Weighted clusters for the spin-1/2 ring-exchange model on a bond-depleted body-centred cubic lattice, J = (0.4, 0.4, 1, 1), K = −0.2

Spins 1/2 sit on an infinite body-centred cubic lattice with 3/8 of its bonds removed. Its 3D cell has four sites (A1, A2, B1, B2), and A2(−1,−1,0) is A2 shifted by (−1,−1,0) cells. Each cell's ten bonds form four symmetry classes:
class 1, J₁ = 0.4: A1–A2, A1–A2(−1,−1,0) (making chains)
class 2, J₂ = 0.4: B1–B2, B1–B2(1,−1,0) (making chains)
class 3, J₃ = 1: A1–B2(−1,0,−1), A1–B2(0,−1,−1), A2–B1, A2–B1(−1,1,0) (making chains)
class 4, J₄ = 1: A1–A2(−1,0,0), A1–A2(0,−1,0) (making chains)
H = Σ J Sᵢ·Sⱼ + K Σ R counts each bond once, with K = −0.2 and ħ = 1. Each cell has a term R on the rings A1–B2(−1,0,−1)–B1(−1,0,−1)–B2(0,−1,−1) and A2–B1(−1,1,0)–B2–B1. It is the cyclic permutation of the four spins plus its inverse. Bound the ground-state energy per site, e.

Bounds are rounded outwards (lower ones down, upper ones up). Unless stated otherwise, gaps and percentages come from the printed numbers.

Let c₁, c₂, c₃, c₄ be the means of ⟨S·S⟩ over each class and r that of ⟨R⟩ over the rings. Then e = 0.2 c₁ + 0.2 c₂ + c₃ + 0.5 c₄ − 0.1 r. One bond has S·S = −3/4, 1/4 at total spin 0, 1, with levels −0.3, 0.1 in classes 1 and 2; −0.75, 0.25 in classes 3 and 4. R lies between −2 and 2. Term by term, e ≥ −0.3 − (3/2) × 0.75 − (1/2) × 0.4 = −1.6250.

Any state bounds e from above. These repeat a unit along the given cell vectors, perhaps with commuting or disjoint gates on top, so that interval arithmetic can evaluate them on the infinite lattice.
optimized unit | repeated by | e ≤
four unentangled spins | (1,0,0) (0,1,0) (0,0,1) | −0.475 + 10⁻⁶
one 16-site cluster | (2,0,0) (1,−2,0) (0,0,1) | −0.5794
one 16-site cluster joined by three 4-site gates | (2,0,0) (1,−2,0) (0,0,1) | −0.6135

For Anderson's cluster bound, spread one cell's total couplings, 0.8 for c₁, 0.8 for c₂, 4 for c₃, 2 for c₄ and −0.4 for r, over the matching terms in a cluster, to make an operator W. Averaged over its symmetry copies, ⟨W⟩ = 4e in the ground state, so e ≥ λ/4 for its lowest eigenvalue λ. The weights can be tuned, and other terms added with weights that cancel over equivalent places, since neither changes that average. These are five of 38 clusters tried with tuned weights, each the best trade-off of bound and simplicity in its size range, except IV, picked as a weaker contrast:
I, a class-3 bond with seven of its eight neighbours: A1, B2(−1,0,−1), A2(−1,0,0), A1(−1,1,0), B1(−1,0,−1), B2(0,−1,−1), A2(0,−1,0), A2, A2(−1,−1,0)
II, a class-3 bond with its eight neighbours and one further site: A1, B2(−1,0,−1), A2(−1,0,0), A1(−1,1,0), B1(−1,0,−1), B2(0,−1,−1), A2(0,−1,0), B1(−2,1,−1), B2(−2,1,−1), A2, A2(−1,−1,0)
III, a class-3 bond with its eight neighbours and three further sites: A1, B2(−1,0,−1), A2(−1,0,0), A1(−1,1,0), B1(−1,0,−1), B2(0,−1,−1), A2(0,−1,0), B1(−2,1,−1), A2(−1,0,−1), A2, A2(−1,−1,0), B1(−1,0,0), B2(−2,1,−1)
IV, a square with eight of its ten neighbours and one further site: A1, B2(−1,0,−1), B1(−1,0,−1), B2(0,−1,−1), A2(−1,0,−1), A2(0,−1,−1), A1(0,0,−1), B1(0,−1,−1), B1(−2,1,−1), A2(−1,0,0), A2(0,−1,0), A2, A2(−1,−1,0)
V, a square with eight of its ten neighbours and three further sites: A1, B2(−1,0,−1), B1(−1,0,−1), B2(0,−1,−1), A2(−1,0,0), A2(0,−1,0), B1(−1,0,0), A1(1,−1,0), A1(−1,1,0), A2, A2(−1,−1,0), B1(0,−1,−1), B1(−2,1,−1), B2(−2,1,−1), B2(1,−2,−1)

The table has certified lower bounds on e, with the number of free weights in brackets. The gap is from a row's best bound to the best trial state's energy, relative to 0.5885, that state's depth below the infinite-temperature energy −0.025.
cluster | sites | bonds by class | equal weights | tuned weights | added pair terms | added four-site terms | gap | seconds
I | 9 | 2+2+3+3 | −0.8446 | −0.7815 (5) | −0.7723 (11) | −0.7666 (72) | 26% | 1
II | 11 | 2+4+4+3 | −0.7834 | −0.7269 (9) | −0.7132 (23) | not run | 17% | 1
III | 13 | 2+4+8+3 | −0.7956 | −0.7183 (14) | −0.6973 (35) | not run | 14% | 8
IV | 13 | 2+4+6+4 | −0.7746 | −0.7274 (5) | −0.7065 (14) | not run | 16% | 2
V | 15 | 2+6+8+4 | −0.8023 | −0.7166 (7) | −0.7063 (19) | not run | 16% | 20
On III, tuned weights close 42% of the gap from −0.7956 and added pair terms 12%.

Number the sites of V from 1 to 15. Each row's terms share its weight evenly.
for | terms | equal weight | mean in a ground state of that W | tuned weight
c₁ | 1–10, 1–11 | 0.8 | −0.319 | 0.8
c₂ | 2–3, 3–4 | 4/15 | −0.199 | 0.3
c₂ | 2–13, 4–12 | 4/15 | −0.435 | 0.68
c₂ | 12–15, 13–14 | 4/15 | −0.512 | −0.18
c₃ | 1–2, 1–4 | 1 | −0.214 | 2.83
c₃ | 2–9, 4–8 | 1 | −0.447 | 0.99
c₃ | 5–7, 6–7 | 1 | −0.472 | 0.16
c₃ | 8–15, 9–14 | 1 | −0.471 | 0.02
c₄ | 1–5, 1–6 | 1 | −0.338 | 1.82
c₄ | 5–9, 6–8 | 1 | −0.221 | 0.18
r | 1–2–3–4 | −2/15 | 0.414 | −0.23
r | 8–4–12–15, 9–14–13–2 | −4/15 | 1.618 | −0.17
Equal weights let c₃ be −0.472 on 5–7 but −0.214 on the equivalent 1–2. Tuning gives these two terms the weights 0.080 and 1.4, and both means become −0.370 in a mixture of the tuned W's lowest states. For total Sᶻ = 1/2, 3/2, 5/2, 7/2, 9/2, W's lowest levels are −2.8662, −2.8501, −2.8093, −2.7371, −2.5989, and no other sector goes below the least of them. With these rounded weights, interval Cholesky factorization proves W ≥ −2.8663, so e ≥ −0.7166.

That optimum still tells apart operators that the lattice makes equivalent. Added terms equalize the sets (a), (b) and (c) in turn, each the best of up to four tried, using four of the twelve further free weights.
set | added terms | mean just before its turn | weight
(a) | S·S on 1–8, 1–9 | 0.191 | −0.49
(a) | S·S on 5–6 | 0.246 | 0.49
(b) | S·S on 2–4 | 0.192 | −0.15
(b) | S·S on 2–14, 4–15 | 0.182 | −0.22
(b) | S·S on 3–12, 3–13 | 0.213 | 0.37
(c) | S·S on 2–15, 4–14 | 0.142 | −0.07
(c) | S·S on 12–13 | 0.173 | 0.07
The twelve earlier weights are now 0.8, 0.26, 0.76, −0.22, 2.79, 0.99, 0.19, 0.03, 1.91, 0.09, −0.24, −0.16. With this rounding, W ≥ −2.8312, so e ≥ −0.7078, a gain of 0.0088. With unrounded weights, the three steps bring 75%, 21% and 4% of the gain. The table's −0.7063 comes from a separate certificate, with all 19 free weights tuned to seven decimals.

The best lower bound is the table's entry for III with added pair terms, whose certificate isn't printed. So −0.6973 ≤ e ≤ −0.6135, which is 0.1385 to 0.2223 below the unentangled state's −0.475. Diagonalizing 20 sites with periods (2,−1,0) (1,2,0) (0,0,1) gives an uncertified −0.6884.
uncertified mean | optimum of cluster III | best trial state | difference × coefficient in e
c₁ | −0.2122 | −0.1539 | 0.0117
c₂ | −0.3147 | −0.2537 | 0.0122
c₃ | −0.3692 | −0.3581 | 0.0111
c₄ | −0.3169 | −0.3023 | 0.0073
r | 0.6420 | 0.2283 | 0.0414
The last column adds up to 0.0837, which differs from cluster III's gap of 0.0838 owing to rounding.

Retuning cluster III, without added terms, at other values of K gives these bounds, beside some of its uncertified means:
K | e ≥ | r
−0.8 | −0.9922 | 1.06
−0.6 | −0.8897 | 0.98
−0.4 | −0.7970 | 0.87
0 | −0.6632 | 0.35
0.2 | −0.6746 | −0.79
0.6 | −0.8787 | −1.18
Used as a trial state at another K, the original ground state has energy e + (0.5 r)(K + 0.2), which can't be below that row's bound. Since e ≤ −0.6135, K = 0.2 gives r ≥ (−0.6746 + 0.6135)/0.2 ≥ −0.306 and K = −0.8 gives r ≤ (−0.9922 + 0.6135)/(−0.3) ≤ 1.263.